An electron outside a charged metal sphere

The sphere has radius a = 15 and charge 2, and the electron has ℓ = 1. At height z, with the centrifugal term included, v = 0.25/z − 0.25/(z + 30) − 8.5/(z + 15)² + 2/(z + 15). In atomic units H = −½ d²/dz² + V on the continuum z > 0, with a hard wall at 0 and V = −v. Enclose E, the lowest level.

Bounds are rounded outwards (lower ones down, upper ones up). Gaps and percentages come from the printed numbers.

Near 0, v ≈ 0.25/z + 0.08722, and far out v ≈ 2/(z + 15) − 1/(z + 15)² + 1687.5/(z + 15)⁴.

The positive function ψ = z (z + 18)^(3.6) exp(−0.45z) has
  Hψ/ψ = V − 0.10125 + 0.25/z + 1.82/(z + 18) − 4.68/(z + 18)².
Interval arithmetic shows that this exceeds −0.103 everywhere, so by Barta's theorem E does too.
Some values, each from the unrounded v:
z | z·v | V | Hψ/ψ
0.1 | 0.259 | −2.59 | −0.1018
0.5 | 0.293 | −0.585 | −0.1020
1 | 0.334 | −0.334 | −0.1022
2 | 0.411 | −0.205 | −0.1024
4 | 0.547 | −0.137 | −0.1026
5 | 0.608 | −0.122 | −0.1026
7 | 0.716 | −0.102 | −0.1025
10 | 0.852 | −0.0852 | −0.1024
20 | 1.15 | −0.0577 | −0.1018

Temple's E ≥ ⟨H⟩ − variance/(ρ − ⟨H⟩) needs a floor ρ under all but one level. Counting nodes in a staircase below V gives ρ = −0.0587. The trial φ = z (1 + 0.12z)exp(−0.37z) has Hφ = z (−0.00965 − 0.008214z)exp(−0.37z) + (V + 0.25/z)φ, so ⟨H⟩ ≈ 0.042757 − 0.145225 = −0.102468, the first term being kinetic, with variance 1.07e-6. Subtracting 1.07e-6/0.0438 gives E ≥ −0.1025.

Lehmann's and Ritz's bounds from z (1 + (α − 0.25)z)exp(−αz), with a geometric sequence of α chosen afresh in each row. The moments (uncertified) are Ritz's, and the variance is that of the mixture with the highest Temple bound. Gaps are relative to the binding at the best upper bound.
functions | first α | ratio | ⟨z⟩ | ⟨v⟩ | variance | lower | upper | gap/binding | seconds, given the α
1 | 0.37 | – | 5.00 | 0.145 | 1.1e-6 | −0.102493 | −0.102468 | 2.4e-4 | 0.008
2 | 0.39 | 1.2 | 4.99 | 0.145 | 4.3e-8 | −0.10247552 | −0.10247484 | 6.6e-6 | 0.01
3 | 0.39 | 1.3 | 4.99 | 0.145 | 1.8e-8 | −0.10247545 | −0.10247526 | 1.9e-6 | 0.01
5 | 0.3 | 1.3 | 4.98 | 0.145 | 1.8e-10 | −0.1024754317 | −0.1024754303 | 1.4e-8 | 0.02

So −0.1024754317 ≤ E ≤ −0.1024754303. Half of the variance comes from z < 2.0 with one function, and from z < 16 with 5. Relative to the binding energy, the earlier lower bound falls short of the best upper one by 0.51% (Barta). The state is bound by about 2790 meV, 0.26 nm above the wall on average.

Some low levels:
level | lower | upper
1 | −0.10248 | −0.10247
2 | −0.05789 | −0.05788
3 | −0.04021 | −0.04020
4 | −0.03014 | −0.03013